Stability against breakup of charges (−2, +2, +1, −1) of masses (5, 1.5, 1.5, 1)

Four point charges move in continuous three-dimensional space, with H = Σ pᵢ²/2mᵢ + Σᵢ<ⱼ qᵢqⱼ/rᵢⱼ and ħ = 1. Particles 1 to 4 have charges −2, +2, +1, −1 and masses 5, 1.5, 1.5, 1. E is the bottom of the spectrum, at zero total momentum. Labels such as 12 name groups of particles. Is there a bound state, and by how much?

All bounds are rounded outwards (lower ones down, upper ones up). Percentages come from the printed numbers and, except the first trial function's, are rounded down.

By the HVZ theorem the continuum starts at the lowest breakup into two fragments. A trial energy proves binding only against lower bounds on those. A fragment with no attraction counts as 0, and a pair with attraction −g/r and ν = 1/mᵢ + 1/mⱼ has −g²/(2ν). Triples are bounded below by a verified local energy (Barta) or by their pairs. Upper bounds come from Gaussians or from their own breakups. Rounded outwards:
12: g = 4, ν = 13/15, energy [−9.230770, −9.230769]
13: g = 2, ν = 13/15, energy [−2.307693, −2.307692]
24: g = 2, ν = 5/3, energy −1.2
34: g = 1, ν = 5/3, energy −0.3
123: [−9.265760, −9.230769], not shown to be below its pair 12
124: [−9.242880, −9.230769], not shown to be below its pair 12
134: [−2.310660, −2.307692], not shown to be below its pair 13
234: [−1.201400, −1.200000], not shown to be below its pair 24

The breakups are:
fragments | their charges | energy
12 + 34 | 0, 0 | [−9.530770, −9.530769]
124 + 3 | −1, +1 | [−9.242880, −9.230769]
123 + 4 | +1, −1 | [−9.265760, −9.230769]
13 + 24 | −1, +1 | [−3.507693, −3.507692]
134 + 2 | −2, +2 | [−2.310660, −2.307692]
234 + 1 | +2, −2 | [−1.201400, −1.200000]
14 + 23 | −3, +3 | 0
The lowest is 12 + 34.

A first trial function is exp(−Σ aᵢⱼrᵢⱼ²), with a₁₂ = 6.0, a₁₃ = 0.010, a₂₄ = 0.0027, a₃₄ = 0.10 and the rest zero. Its kinetic energy is (3/2)Σaν ≈ (3/2)(6.0 × 13/15 + 0.010 × 13/15 + 0.0027 × 5/3 + 0.10 × 5/3) ≈ 8.07. Each ⟨1/r⟩ is √(8/(πΩ)), where Ω is the pair's resistance in a network of conductances aᵢⱼ: Ω₁₂ = 0.1666, Ω₁₃ = 79.19, Ω₁₄ = 84.82, Ω₂₃ = 79.29, Ω₂₄ = 84.91, Ω₃₄ = 9.792. The potential energy is −4 × 3.910 − 2 × 0.1793 + 2 × 0.1733 + 2 × 0.1792 − 2 × 0.1732 − 0.5100 ≈ −16.15. The total, about −8.08, is 15% short of −9.530770.

Sums of such Gaussians, with every aᵢⱼ locally optimized as a random search adds terms, under a growing cap on their widths, give in ball arithmetic the upper bounds U. Margins are relative, and rounded down.
Gaussians | U | margin below −9.530770 | seconds
1 | −8.0885 | −15.2% | 0.1
3 | −9.4285 | −1.08% | 0.4
8 | −9.5153 | −0.163% | 0.9
20 | −9.530084 | −0.00720% | 1.9
60 | −9.530535 | −0.00247% | 3.8
200 | −9.530721 | −5.15×10⁻⁴% | 14

The best U stays 4.8×10⁻⁵ above the fragments' upper bound, with ⟨r₂₄⟩ = 120 in the last trial state. So no binding is found, though these bounds don't exclude it. A separate splitting of H into triples gives E ≥ −9.573, so the binding energy is at most 0.0423.